Weighted clusters for the spin-1 Heisenberg model on a six-coordinated hexagonal net, J = (1, 0.3, 0.5)

Spins 1 sit on an infinite six-coordinated hexagonal net. Its 3D cell has six sites (A1 to A6), and A5(0,0,−1) is A5 shifted by (0,0,−1) cells. Each cell's 18 bonds form three symmetry classes:
class 1, J₁ = 1: A1–A3, A1–A5(0,0,−1), A2–A4, A2–A6, A3–A5, A4–A6(0,0,−1) (making chains)
class 2, J₂ = 0.3: A1–A1(1,1,0), A2–A2(1,0,0), A3–A3(0,1,0), A4–A4(0,1,0), A5–A5(1,0,0), A6–A6(1,1,0) (making chains)
class 3, J₃ = 0.5: A1–A2, A1–A4(−1,0,0), A2–A3(0,−1,0), A3–A6(−1,0,0), A4–A5(0,−1,−1), A5–A6 (making chains)
H = Σ J Sᵢ·Sⱼ counts each bond once, with ħ = 1. Bound the ground-state energy per site, e.

Bounds are rounded outwards (lower ones down, upper ones up). Unless stated otherwise, gaps and percentages come from the printed numbers.

Let c₁, c₂, c₃ be the means of ⟨S·S⟩ over each class. Then e = c₁ + 0.3 c₂ + 0.5 c₃. Adding angular momenta shows 2c₁ + c₂ ≥ −4 on a three-arm star (A1, A3, A5(0,0,−1), A1(1,1,0)), 2c₁ + 2c₃ ≥ −5 on a four-arm star (A1, A2, A3, A4(−1,0,0), A5(0,0,−1)) and 2c₁ + 2c₂ ≥ −5 on a four-arm star (A1, A3, A5(0,0,−1), A1(1,1,0), A1(−1,−1,0)). Multiplying by 0.2, 0.25 and 0.05 and summing gives e ≥ −2.3000.

Any state bounds e from above. These repeat a unit along the given cell vectors, perhaps with commuting or disjoint gates on top, so that interval arithmetic can evaluate them on the infinite lattice.
optimized unit | repeated by | e ≤
24 unentangled spins | (2,0,0) (1,0,−1) (0,2,0) | −1.2399
24 spins with 72 commuting gates exp(−iθSᶻSᶻ), one a bond, in local axes | (2,0,0) (1,0,−1) (0,2,0) | −1.4739
four 6-site clusters | (2,0,0) (1,0,−1) (0,2,0) | −1.4373
four 6-site clusters joined by six 3-site gates | (2,0,0) (1,0,−1) (0,2,0) | −1.4832

For Anderson's cluster bound, spread one cell's total couplings, 6 for c₁, 1.8 for c₂ and 3 for c₃, over the matching terms in a cluster, to make an operator W. Averaged over its symmetry copies, ⟨W⟩ = 6e in the ground state, so e ≥ λ/6 for its lowest eigenvalue λ. The weights can be tuned, and other terms added with weights that cancel over equivalent places, since neither changes that average. These are four of 34 clusters tried with tuned weights, each the best trade-off of bound and simplicity in its size range, except IV, picked as a weaker contrast:
I, a pentagon: A1, A2, A4, A4(0,1,0), A5(0,0,−1)
II, a pentagon with one of its 19 neighbours: A1, A2, A6, A5, A3, A2(−1,0,0)
III, a square with four of its 16 neighbours: A1, A2, A3(0,−1,0), A3, A2(−1,0,0), A6(−1,0,0), A6, A5
IV, a hexagon with two of its 22 neighbours: A1, A2, A6, A3(1,0,0), A2(1,1,0), A1(1,1,0), A3(1,1,0), A6(1,1,0)

The table has certified lower bounds on e, with the number of free weights in brackets. The gap is from a row's best bound to the best trial state's energy, relative to that energy's magnitude, 1.4832.
cluster | sites | bonds by class | equal weights | tuned weights | added pair terms | added four-site terms | gap | seconds
I | 5 | 2+1+2 | −2.3619 | −2.3607 (2) | −2.3513 (6) | none free | 59% | 0.1
II | 6 | 3+1+2 | −2.2548 | −2.2201 (3) | −2.1555 (10) | none free | 45% | 0.2
III | 8 | 4+2+4 | −2.0900 | −2.0217 (7) | −1.8632 (26) | −1.8613 (41) | 25% | 4
IV | 8 | 3+3+4 | −2.5327 | −2.4695 (7) | −2.1656 (24) | −2.1613 (27) | 46% | 2
On III, tuned weights close 11% of the gap from −2.0900, added pair terms 26% and added four-site terms 0.31%. The 6 sites of II beat the 8 of IV by 0.0058.

Number the sites of III from 1 to 8. Each row's terms share its weight evenly.
for | terms | equal weight | mean in a ground state of that W | tuned weight
c₁ | 1–4 | 1.5 | −1.381 | 2.12
c₁ | 2–7 | 1.5 | −1.260 | 1.09
c₁ | 4–8 | 1.5 | −1.168 | 2.13
c₁ | 5–6 | 1.5 | −1.872 | 0.66
c₂ | 2–5 | 0.9 | −0.619 | 0.69
c₂ | 3–4 | 0.9 | −0.901 | 1.11
c₃ | 1–2 | 0.75 | −0.768 | 0.91
c₃ | 2–3 | 0.75 | −1.132 | 0.54
c₃ | 4–6 | 0.75 | −0.368 | 0.82
c₃ | 7–8 | 0.75 | −1.266 | 0.73
Equal weights let c₁ be −1.872 on 5–6 but −1.168 on the equivalent 4–8. Tuning gives these two terms the weights 0.66 and 2.1, and both means become −1.335 in a mixture of the tuned W's lowest states. For total Sᶻ = 0, 1, 2, 3, 4, W's lowest levels are −12.1299, −12.1299, −12.1299, −11.6497, −10.7253, and no other sector goes below the least of them. With these rounded weights, interval Cholesky factorization proves W ≥ −12.1299, so e ≥ −2.0217.

That optimum still tells apart operators that the lattice makes equivalent. Added terms equalize the sets (a), (b) and (c) in turn, each the best of up to four tried, using five of the 19 further free weights.
set | added terms | mean just before its turn | weight
(a) | S·S on 1–5 | 0.039 | −0.03
(a) | S·S on 2–4 | 0.286 | −0.92
(a) | S·S on 3–7 | 0.188 | −0.05
(a) | S·S on 6–8 | 0.812 | 1
(b) | S·S on 1–6 | 0.353 | 0.81
(b) | S·S on 2–8 | −0.096 | −0.81
(c) | S·S on 2–6 | 0.158 | −0.75
(c) | S·S on 3–8 | 0.677 | 0.75
The ten earlier weights are now 2.75, 0.11, 3.08, 0.06, 0.04, 1.76, 0.24, 0.1, 2.58, 0.08. With this rounding, W ≥ −11.2209, so e ≥ −1.8702, a gain of 0.1515. With unrounded weights, the three steps bring 50.2%, 26.4% and 23.4% of the gain. The table's −1.8632 comes from a separate certificate, with all 26 free weights tuned to seven decimals.

The best lower bound is the table's entry for III with added four-site terms, whose certificate isn't printed. So −1.8613 ≤ e ≤ −1.4832, which is 0.2433 to 0.6214 below the unentangled state's −1.2399.
uncertified mean | optimum of cluster III | best trial state | difference × coefficient in e
c₁ | −1.2531 | −1.2644 | −0.0113
c₂ | −1.0160 | −0.3622 | 0.1961
c₃ | −0.6068 | −0.2205 | 0.1932
The last column adds up to 0.3780, which differs from cluster III's gap of 0.3781 owing to rounding.

Retuning cluster III, without added terms, at other values of J₃ gives these bounds, beside its uncertified means:
J₃ | e ≥ | c₁ | c₂ | c₃
−0.1 | −1.7822 | −1.41 | −1.13 | 0.33
0.1 | −1.7905 | −1.41 | −1.12 | −0.41
0.3 | −1.8889 | −1.39 | −1.09 | −0.57
0.7 | −2.1948 | −1.24 | −0.92 | −0.97
0.9 | −2.4043 | −1.15 | −0.82 | −1.12
1.3 | −2.8898 | −1.00 | −0.71 | −1.29
Used as a trial state at another J₃, the original ground state has energy e + (c₃)(J₃ − 0.5), which can't be below that row's bound. Since e ≤ −1.4832, J₃ = 1.3 gives c₃ ≥ (−2.8898 + 1.4832)/0.8 ≥ −1.759 and J₃ = −0.1 gives c₃ ≤ (−1.7822 + 1.4832)/(−0.6) ≤ 0.499.